Forces and potentials from energy bounds for ¹Σ⁺ and ³Σ⁺ in He₂H₂⁴⁺ (line, R = 0.8 bohr)

Two electrons move in the continuum around fixed nuclei: He(1), H(1), He(2) and H(2) lie on a line in that order, with spacing R, where R = 0.8. In atomic units Ĥ = h₁ + h₂ + 1/r₁₂, with h = −∇²/2 − 2/r_He(1) − 1/r_H(1) − 2/r_He(2) − 1/r_H(2). Energies omit the nuclear repulsion, 3·2/0.8 + 1/1.6 + 4/1.6 + 2/2.4 ≈ 11.458. The point group is C∞v, of whose rotations about the z axis only multiples of 45° are used to sort the states. In each of the sectors ¹Σ⁺ (totally symmetric) and ³Σ⁺, the levels are E₀ ≤ E₁ ≤ …, with each multiplet counted once. What does an enclosure of E₀ prove about the exact state?

Bounds are rounded outwards (lower ones and ρ down, upper ones up), and the factor 2λ + 2c − s is rounded up. Relative widths come from the printed numbers.

Certified lower bounds on the levels of h include −5.826 (1σ), −4.685 (2σ), −2.926 (3σ) and −2.247 (4σ). Their sums bound the levels of Ĥ, as the repulsion is positive. Bazley's projection, 1/r₁₂ ≥ (Q r₁₂ Q)⁻¹ with Q spanned by the pairs of 38 orbitals, restores part of it:

sector | some low configurations without repulsion | Bazley's E₀ ≥ | Bazley's E₁ ≥
¹Σ⁺ | (1σ)² −11.652, 1σ 2σ −10.511, (2σ)² −9.370 | −10.578 | −9.402
³Σ⁺ | 1σ 2σ −10.511, 1σ 3σ −8.752, 1σ 4σ −8.073 | −9.838 | −8.084

A normalized ψ of K correlated Gaussians has λ = ⟨Ĥ⟩ and r = (Ĥ − λ)ψ. Even with half its kinetic energy, h is certified to stay above −8.2. So with T the electrons' kinetic energy and any s > 0, Ĥ + c ≥ (T + s)/2 for c = 16.4 + s/2. Given ρ ≤ E₁ and μ ≥ ⟨r|(Ĥ + c)⁻¹|r⟩, the weighted Temple inequality bounds λ − E₀ by ε = μ(ρ + c)/(ρ − λ). Where Bazley's bound on E₀ is closer, ε is the distance to that. The part χ of ψ orthogonal to the exact state lies above ρ and has ⟨χ|Ĥ − E₀|χ⟩ ≤ ε, so ‖χ‖² ≤ b = ε/(ρ − λ) and ⟨χ|T|χ⟩ ≤ τ = 2ε + (2λ + 2c − s)b. By hydrogen's inequality ⟨χ|1/r|χ⟩ ≤ ‖χ‖‖∇χ‖, its 1/r₁₂ is at most √(bτ), and its Σ1/r over both electrons twice that. For an operator A ≥ 0, √⟨A⟩ obeys the triangle inequality, so the exact mean lies between the two values (√⟨ψ|A|ψ⟩ ± √⟨χ|A|χ⟩)², once the larger is divided by 1 − b. Each step is rounded outwards, with μ covering the rounding of λ, and each ± has one more unit in its last digit for the rounding of the root before it.

¹Σ⁺ has ρ = −9.402, s = 2 and c = 17.4. Some smaller bases give:

K | λ | μ | ε | b | τ | √(T in ψ) ± √τ | exact T
32 | −10.5201 | 0.0117 | 0.0579 | 0.0518 | 0.725 | 2.062 ± 0.853 | [1.4, 9.0]
64 | −10.5238 | 0.00176 | 0.0126 | 0.0113 | 0.159 | 2.064 ± 0.400 | [2.7, 6.2]
128 | −10.52446 | 0.000180 | 0.00129 | 0.00115 | 0.0162 | 2.064 ± 0.129 | [3.7, 4.9]

At K = 256 (64 s), λ = −10.524517 and μ = 1.94×10⁻⁵. Rounding up, ε = 0.000139, b = 0.000139/1.122517 = 0.000124, τ = 2·0.000139 + 11.76·0.000124 = 0.00174 and √(bτ) = 0.000465.

A | mean in ψ | its root ± √(bound in χ) | exact mean | relative width
T | 4.25986 | 2.0639 ± 0.0419 | [4.08, 4.44] | 8.5%
1/r₁₂ | 1.00249 | 1.0012 ± 0.0217 | [0.959, 1.047] | 8.8%
Σ1/r_He(1) | 2.22958 | 1.4932 ± 0.0306 | [2.13, 2.33] | 9.0%
Σ1/r_H(1) | 2.97909 | 1.7260 ± 0.0306 | [2.87, 3.09] | 7.4%
Σ1/r_He(2) | 3.28792 | 1.8133 ± 0.0306 | [3.17, 3.41] | 7.3%
Σ1/r_H(2) | 1.77277 | 1.3315 ± 0.0306 | [1.69, 1.86] | 9.6%

³Σ⁺ has ρ = −8.084, s = 5 and c = 18.9. Some smaller bases give:

K | λ | μ | ε | b | τ | √(T in ψ) ± √τ | exact T
32 | −9.8202 | 0.00693 | 0.0178 | 0.0103 | 0.172 | 2.302 ± 0.416 | [3.5, 7.5]
64 | −9.82291 | 0.000989 | 0.00616 | 0.00355 | 0.0591 | 2.302 ± 0.245 | [4.2, 6.6]
128 | −9.823262 | 0.000106 | 0.000660 | 0.000380 | 0.00633 | 2.3020 ± 0.0797 | [4.93, 5.68]

At K = 256 (70 s), λ = −9.8232980 and μ = 1.01×10⁻⁵. Rounding up, ε = 0.0000629, b = 0.0000629/1.7392980 = 3.62×10⁻⁵, τ = 2·0.0000629 + 13.16·3.62×10⁻⁵ = 0.000603 and √(bτ) = 0.000148.

A | mean in ψ | its root ± √(bound in χ) | exact mean | relative width
T | 5.29940 | 2.3020 ± 0.0247 | [5.18, 5.42] | 4.5%
1/r₁₂ | 0.66320 | 0.8144 ± 0.0123 | [0.643, 0.684] | 6.2%
Σ1/r_He(1) | 2.72264 | 1.6500 ± 0.0174 | [2.66, 2.79] | 4.8%
Σ1/r_H(1) | 2.61315 | 1.6165 ± 0.0174 | [2.55, 2.67] | 4.6%
Σ1/r_He(2) | 2.97919 | 1.7260 ± 0.0174 | [2.91, 3.04] | 4.4%
Σ1/r_H(2) | 1.76907 | 1.3301 ± 0.0174 | [1.723, 1.816] | 5.3%

The total energy E is E₀ ∈ [λ − ε, λ] plus the centres' own [11.4583, 11.4584]. The virial theorem gives the force on a uniform stretch, −R dE/dR = E + ⟨T⟩:

state | E | E + ⟨T⟩ | dE/dR | the frame tends to
¹Σ⁺ | [0.9336, 0.9339] | [5.0136, 5.3739] | [−6.72, −6.26] | expand
³Σ⁺ | [1.6349, 1.6352] | [6.8149, 7.0552] | [−8.82, −8.51] | expand

The exact means are ordered (with overlapping ones in braces) as follows.
T: ¹Σ⁺ < ³Σ⁺
1/r₁₂: ³Σ⁺ < ¹Σ⁺
Σ1/r_He(1): ¹Σ⁺ < ³Σ⁺
Σ1/r_H(1): ³Σ⁺ < ¹Σ⁺
Σ1/r_He(2): ³Σ⁺ < ¹Σ⁺
Σ1/r_H(2): {¹Σ⁺, ³Σ⁺}